Is there a gap in a dipole-conserving chain of thin-torus type?

Each site of an infinite chain has the states |0⟩, |1⟩, and H = Σhᵢ, where hᵢ acts on 4 consecutive sites as P₁ + P₂, with orthogonal projectors on
P₁: 2|0110⟩ − |1001⟩
P₂: the span of |0101⟩, |1010⟩, |1011⟩, |1101⟩
Bound Δ, the infimum of the positive spectrum over all finite defects and domain walls between zero-energy states.

All bounds are rounded outwards (lower ones down, upper ones up). The percentage width comes from the printed bounds.

The moves conserve the count N(1). Up to period 3, the repeating patterns on which no term acts are 0 and 1.

Upper bounds. H maps a finite defect in such patterns only to other shapes and positions of it, and any positive level among these is at least Δ. A search of thousands of defects for low levels gave these examples:
- …000 11011 000…, …000 100111 000… and …000 111001 000… form a closed class, which stays in place. On it 5H = [[18,−2,−2], [−2,1,0], [−2,0,1]]. Here the lowest level is (19 − √321)/10 ≤ 0.1084.
- …000 11000111 000…, …000 100100111 000…, …000 100011011 000… and …000 1000111001 000… form a closed class, which stays in place. On it 5H = [[4,−2,0,0], [−2,2,−2,0], [0,−2,18,−2], [0,0,−2,1]]. Here the lowest level is at most 0.09361, a root of 125x⁴ − 625x³ + 640x² − 140x + 8.
- …000 100011100011 000…, …000 1000111001001 000…, …000 1000110110001 000…, …000 1001001110001 000… and …000 110001110001 000… form a closed class, which stays in place. On it 5H = [[4,−2,0,0,0], [−2,2,−2,0,0], [0,−2,18,−2,0], [0,0,−2,2,−2], [0,0,0,−2,4]]. Here the lowest level is at most 0.0851385, a root of 25x³ − 120x² + 104x − 8.

On 5 sites, h₁+h₂ splits the strings on which it acts into connected classes:
00101 (and 3 more with this spectrum): 1
00110 01001 (and 1 more with this spectrum): [[4,−2], [−2,1]]/5, eigenvalues 0, 1
01010 (and 4 more with this spectrum): 2
01101 10011 (and 1 more with this spectrum): [[9,−2], [−2,1]]/5, characteristic polynomial 5x² − 10x + 1, eigenvalues (5 − 2√5)/5, (5 + 2√5)/5

On 7 sites, h₁+h₂+h₃+h₄ has these lowest classes:
0001101 0010011 (and 1 more with this spectrum): [[9,−2], [−2,1]]/5, characteristic polynomial 5x² − 10x + 1, eigenvalues (5 − 2√5)/5, (5 + 2√5)/5
0010110 0011001 0100101 (and 1 more with this spectrum): [[14,−2,0], [−2,5,−2], [0,−2,6]]/5, characteristic polynomial 25x³ − 125x² + 176x − 68, eigenvalues 0.640, 1.47, 2.89
0011010 0100110 0101001 (and 1 more with this spectrum): [[14,−2,0], [−2,5,−2], [0,−2,11]]/5, characteristic polynomial 25x³ − 150x² + 271x − 134, eigenvalues 0.805, 2.30, 2.90
0011011 0100111 (and 3 more with this spectrum): [[14,−2], [−2,1]]/5, characteristic polynomial 5x² − 15x + 2, eigenvalues (15 − √185)/10, (15 + √185)/10
0110001 1000110 1001001: [[4,0,−2], [0,4,−2], [−2,−2,2]]/5, eigenvalues 0, 4/5, 6/5
0110110 0111001 1001110: [[18,−2,−2], [−2,1,0], [−2,0,1]]/5, characteristic polynomial (5x − 1)(5x² − 19x + 2), eigenvalues (19 − √321)/10, 1/5, (19 + √321)/10
1011011 1100111 (and 1 more with this spectrum): [[19,−2], [−2,1]]/5, characteristic polynomial 5x² − 20x + 3, eigenvalues (10 − √85)/5, (10 + √85)/5

Lower bounds. Let εₘ be the least nonzero level of m consecutive terms with open ends. Terms more than 3 apart commute, so their products are ≥ 0, and ‖h‖ ≤ 1. Squaring the block and adding its translates, as Knabe did, then gives Δ ≥ (mεₘ − 3²)/(m − 3), which no length below makes positive. More flexibly, a semidefinite program makes Σᵢⱼhᵢhⱼ/(m − |i − j|) − γΣhᵢ/m + Y⊗1 − 1⊗Y ≥ 0 on the block, where Y acts on the excited states of m − 1 terms, within each class of strings that they connect. Over all translates Y cancels and only distant products are missing, so H² ≥ γH and Δ ≥ γ.
m | largest matrix | εₘ ≥ | in the class of | unknowns in Y | γ | seconds
4 | 3 | 0.1055 | 0001101 | 48 | fails (≈ −0.60) | 0.05
5 | 6 | 0.0834 | 01100011 | 121 | fails (≈ −0.025) | 0.08
6 | 6 | 0.0834 | 001100011 | 296 | 0.0627 | 0.8
7 | 10 | 0.0834 | 0001100011 | 705 | 0.0710 | 3
8 | 10 | 0.0834 | 00001100011 | 1659 | 0.0851384 | 7
9 | 20 | 0.0834 | 000001100011 | – | not run | 0.5

What mattered at m = 8. Each version of that inequality is limited by a worst block state (uncertified), whose products at distance 0, 1, … add up to about the best γ, in units of its energy. With Y = 0 it has 11, 11, <1, 28, 28, <1, 11, 11% of its energy on successive terms (averaged over degenerate states), whereas Y forces equal shares.
version | % of its energy in the leading parts of h | products by distance | γ
Y = 0 | P₁: 100, the rest: <1 | 1.000, −0.004, −0.009, −1.308, ≈0, ≈0, ≈0, ≈0 | none
no products beyond distance 3 | P₁: 85, P₂: 15 | 1.000, −0.321, −0.402, −0.395 | none
full | P₁: 55, P₂: 45 | 1.0000, −0.4157, −0.8702, 0.3710, ≈0, ≈0, ≈0, ≈0 | 0.0851384

So 0.0851384 ≤ Δ ≤ 0.0851385, a width of under 0.001% of the upper bound.